Lowest level of a dodecomino with free and repulsive walls

· A B · ·
· C D · ·
· E F G ·
H I J K L

In the union of these 12 unit squares, a particle has the energy ∫|∇ψ|² + ∮αψ², so that ∂ψ/∂n + αψ = 0 on the boundary. Here α = 5 along the left of H, the bottom of HIJKL and the top of L; and α = 0 (free, or Neumann) on every other wall. Bound the lowest eigenvalue λ, in the continuum. Also bound s = ∫ψ² over the walls with α = 5, for the normalized ground state.

Bounds are rounded outwards (lower ones down, upper ones up). Gaps and the bounds on s come from the printed numbers.

A constant ψ gives λ ≤ (5×7)/12 = 35/12. Along a straight run of squares, the energy per unit probability is at least the lowest level of an interval with the same length and end coefficients.

direction | runs | length | α at the ends | level ≥
along x | AB, CD | 2 | 0, 0 | 0
along x | EFG | 3 | 0, 0 | 0
along x | HIJKL | 5 | 0, 5 | 0.0912
along y | ACEI, BDFJ | 4 | 0, 5 | 0.1399
along y | GK | 2 | 0, 5 | 0.5104
along y | H | 1 | 0, 5 | 1.7261
along y | L | 1 | 5, 5 | 5.2187

No square's two runs are cheaper than A's, so slicing gives λ ≥ 0.1399.

From above, try a piecewise bilinear ψ with these corner values:

 · 20 20 20  ·  ·
 · 18 18 18  ·  ·
 · 13 13 10  6  ·
 0  5  7  5  2 −1
 0  1  1  1  0  0

Summed over A to L, ∫|∇ψ|² = (24 + 24 + 150 + 276 + 304 + 220 + 196 + 94 + 160 + 160 + 82 + 24)/6 = 857/3 and ∫ψ² = (13008 + 13008 + 8724 + 7968 + 3400 + 2866 + 1288 + 124 + 520 + 520 + 184 + 12)/36 = 25811/18. The integral of ψ² is 11/3 where α = 5. So λ ≤ 5472/25811 ≤ 0.2121.

Hersch's method gives each shared edge its own number p, and adds p∫ψ² over that edge to the energy on one side and −p∫ψ² on the other, which changes nothing in total. Each square then separates into intervals with these Robin coefficients at their ends (α at walls), and λ is at least the lowest square's level. The table gives each interval's two coefficients and its ground state, with rounded constants and coordinates measured within the square, and adds up the exact levels, each rounded down.

square | x ends: ground state | y ends: ground state | level ≥
A | (0, 0.005): cos(0.0707x) | (0.193, 0): cos(0.426(1−y)) | 0.0049 + 0.1811 = 0.1860
B | (−0.005, 0): cosh(0.0708(1−x)) | (0.204, 0): cos(0.437(1−y)) | −0.0051 + 0.1908 = 0.1857
C | (0, 0.037): cos(0.191x) | (0.441, −0.193): cos(0.388y − 0.85) | 0.0365 + 0.1503 = 0.1868
D | (−0.037, 0): cosh(0.194(1−x)) | (0.573, −0.204): cos(0.473y − 0.88) | −0.0375 + 0.2241 = 0.1866
E | (0, 0.024): cos(0.154x) | (1.148, −0.441): sin(0.403y + 0.34) | 0.0238 + 0.1621 = 0.1859
F | (−0.024, 0.501): cos(0.632x + 0.038) | (0.806, −0.573): sinh(0.461y + 0.65) | 0.3996 − 0.2126 = 0.1870
G | (−0.501, 0): cosh(0.773(1−x)) | (1.083, 0): cos(0.885(1−y)) | −0.5970 + 0.7839 = 0.1869
H | (5, −1.372): sinh(1.24x + 0.25) | (5, 0): cos(1.31(1−y)) | −1.5383 + 1.7261 = 0.1878
I | (1.372, 0.089): cos(1.02x − 0.93) | (5, −1.148): sinh(0.923y + 0.19) | 1.0384 − 0.8518 = 0.1866
J | (−0.089, 0.234): cos(0.344x + 0.25) | (5, −0.806): sin(0.261y + 0.052) | 0.1184 + 0.0682 = 0.1866
K | (−0.234, 2.193): sin(0.924(1−x) + 0.40) | (5, −1.083): sinh(0.816y + 0.16) | 0.8537 − 0.6655 = 0.1882
L | (−2.193, 0): cosh(2.24(1−x)) | (5, 5): sin(2.28y + 0.43) | −5.0310 + 5.2187 = 0.1877

Hence λ ≥ 0.1857, set by B. Subdividing tightens this. Each row below uses the optimal p on its grid for the lower bound, and Rayleigh–Ritz with piecewise biquadratic functions for the upper one. Graded parts grow as 1:3:5:… from both ends.

parts per side | numbers p | functions | lower | upper | gap/upper | time
1 | 15 | 67 | 0.1863 | 0.1955 | 4.7% | 7 ms
2 equal | 78 | 229 | 0.1890 | 0.1937 | 2.4% | 20 ms
4 graded | 348 | 841 | 0.1914 | 0.1928 | 0.73% | 30 ms
8 graded | 1464 | 3217 | 0.19223 | 0.19258 | 0.18% | 0.1 s
16 graded | 6000 | 12577 | 0.192461 | 0.192550 | 0.046% | 0.5 s

If α = 5 is changed to β, the old ground state shows that the new level is at most 0.192550 + (β − 5)s.

β | lower | upper | hence
2.5 | 0.18243 | 0.18257 | s ≤ 0.00405
4.5 | 0.19122 | 0.19138 | s ≤ 0.00266
5.5 | 0.19338 | 0.19354 | s ≥ 0.00166
7.5 | 0.19608 | 0.19626 | s ≥ 0.00141

The best biquadratic trial state has s = 0.00215, with 83.1% along the bottom of HIJKL, 13.2% along the top of L and 3.7% along the left of H.